Sharing the kinetic energy among the terms of the potential √r + 10r³ + 4r⁴ + r⁶

In the continuum in three dimensions, H = −∇² + V(r) (ħ = 1, mass ½), with V(r) = √r + 10r³ + 4r⁴ + r⁶. Bound the lowest level E for ℓ = 1, ℓ = 3 and ℓ = 5 by splitting H into four one-term problems. Errors, in brackets, are relative to the kinetic energy.

Bounds are rounded outwards (lower ones down, upper ones up), and the scaled levels ε are rounded down. Errors come from the printed numbers.

Give each term a share x of T = −∇². The lowest level of a sum is at least the sum of the lowest levels, which by scaling are x^(1/5) ε for √r, 10^(2/5) x^(3/5) ε for 10r³, 4^(1/3) x^(2/3) ε for 4r⁴ and x^(3/4) ε for r⁶. Each ε is the level for coefficients of unit size. It depends on λ, where the centrifugal term is (λ² − ¼)/r². Validated node counts bound ε from below. The best shares make ⟨T⟩ equal in the pieces' own ground states. Next, λ²/r² can have its own shares y, so that a piece's kinetic part is proportional to x(−d²/dr² − 1/(4r²)) + yλ²/r², and its own λ is λ√(y/x). The best y make the pieces agree on ⟨1/r²⟩ too. Moments are uncertified, as is a piece's slack, which is its energy in the true state minus its lowest level. Errors are measured from the middle of the true level's interval.

For ℓ = 1, λ = 1.5, and the true level has 18.86213 < E < 18.86214, ⟨T⟩ ≈ 11.5 and ⟨1/r²⟩ ≈ 2.90. With ε = 2.30049, 6.19185, 7.10844 and 8.46549, equal shares give 1.74 + 6.77 + 4.48 + 2.99, or E ≥ 15.9 (26%), and ⟨T⟩ ≈ 1.39, 16.2, 11.9 and 8.98. Shares 0.018, 0.6019, 0.285 and 0.0951 give 1.0301 + 11.4693 + 4.8868 + 1.4497, or E ≥ 18.835 (0.24%), with ⟨T⟩ ≈ 11.4, 11.4, 11.4 and 11.4, and ⟨1/r²⟩ ≈ 3.31, 2.93, 2.84 and 2.72. With both kinds of share:
term | x | y | own λ | ε | level | ⟨1/r²⟩ | share of slack
√r | 0.012 | 0.023 | 2.0767 | 2.51559 | 1.0387 | 2.90 | 18%
10r³ | 0.578 | 0.6175 | 1.5504 | 6.33627 | 11.4549 | 2.90 | 22%
4r⁴ | 0.3 | 0.275 | 1.4361 | 6.88337 | 4.8967 | 2.90 | 6%
r⁶ | 0.11 | 0.0845 | 1.3147 | 7.63942 | 1.4592 | 2.90 | 54%
This sums to E ≥ 18.849 (0.11%), so y removes 52% of the error. The radial function r exp(−½(r/b)²) has ⟨H⟩ ≈ 2.5/b² + 1.20989√b + 45.1352b³ + 35b⁴ + 39.375b⁶. At b = 0.466 that is 11.5125 + 0.8259 + 4.5674 + 1.6505 + 0.4032, so E ≤ 18.960 (0.85%). The radial function r exp(−½(r/b)^2.3) has ⟨H⟩ ≈ 3.281106/b² + 1.13685√b + 29.8657b³ + 19.8254b⁴ + 16.0067b⁶. At b = 0.535 that is 11.46338 + 0.83153 + 4.57335 + 1.62419 + 0.37534, so E ≤ 18.8678 (0.049%).

For ℓ = 3, λ = 3.5, and the true level has 37.69382 < E < 37.69383, ⟨T⟩ ≈ 23.5 and ⟨1/r²⟩ ≈ 1.44. With ε = 2.95445, 12.2734, 14.9234 and 18.9027, equal shares give 2.24 + 13.42 + 9.40 + 6.68, or E ≥ 31.7 (26%), and ⟨T⟩ ≈ 1.79, 32.2, 25.1 and 20.0. Shares 0.01, 0.552, 0.305 and 0.133 give 1.1762 + 21.5838 + 10.7338 + 4.1631, or E ≥ 37.656 (0.16%), with ⟨T⟩ ≈ 23.5, 23.5, 23.5 and 23.5, and ⟨1/r²⟩ ≈ 1.56, 1.46, 1.43 and 1.38. With both kinds of share:
term | x | y | own λ | ε | level | ⟨1/r²⟩
√r | 0.0054 | 0.0116 | 5.1298 | 3.36 | 1.1825 | 1.44
10r³ | 0.5146 | 0.5644 | 3.6654 | 12.8043 | 21.5893 | 1.44
4r⁴ | 0.32 | 0.3 | 3.3889 | 14.4544 | 10.7346 | 1.44
r⁶ | 0.16 | 0.124 | 3.0812 | 16.5036 | 4.1751 | 1.44
This sums to E ≥ 37.681 (0.055%), so y removes 66% of the error. The radial function r³ exp(−½(r/b)^2.4) has ⟨H⟩ ≈ 6.897402/b² + 1.28769√b + 54.26196b³ + 41.41864b⁴ + 41.7955b⁶. At b = 0.542 that is 23.47940 + 0.94801 + 8.63959 + 3.57432 + 1.05956, so E ≤ 37.7009 (0.030%).

For ℓ = 5, λ = 5.5, and the true level has 58.96335 < E < 58.96336, ⟨T⟩ ≈ 37.3 and ⟨1/r²⟩ ≈ 1.01. With ε = 3.44244, 18.9161, 23.9406 and 31.7192, equal shares give 2.61 + 20.68 + 15.08 + 11.21, or E ≥ 49.5 (25%), and ⟨T⟩ ≈ 2.09, 49.6, 40.2 and 33.6. Shares 0.00681, 0.51219, 0.315 and 0.166 give 1.2691 + 31.8046 + 17.5939 + 8.2490, or E ≥ 58.916 (0.13%), with ⟨T⟩ ≈ 37.3, 37.3, 37.2 and 37.3, and ⟨1/r²⟩ ≈ 1.08, 1.02, 1.01 and 0.987. With both kinds of share:
term | x | y | own λ | ε | level | ⟨1/r²⟩
√r | 0.0034 | 0.00757 | 8.2067 | 3.97192 | 1.2744 | 1.01
10r³ | 0.4666 | 0.52343 | 5.8253 | 20.0387 | 31.8593 | 1.01
4r⁴ | 0.32 | 0.311 | 5.4221 | 23.5704 | 17.5047 | 1.01
r⁶ | 0.21 | 0.158 | 4.7707 | 26.7978 | 8.3131 | 1.02
This sums to E ≥ 58.951 (0.033%), so y removes 74% of the error. The radial function r⁵ exp(−½(r/b)^2.4) has ⟨H⟩ ≈ 10.51641/b² + 1.40003√b + 84.9448b³ + 73.5444b⁴ + 93.0748b⁶. At b = 0.531 that is 37.29739 + 1.02020 + 12.71805 + 5.84693 + 2.08641, so E ≤ 58.9690 (0.015%).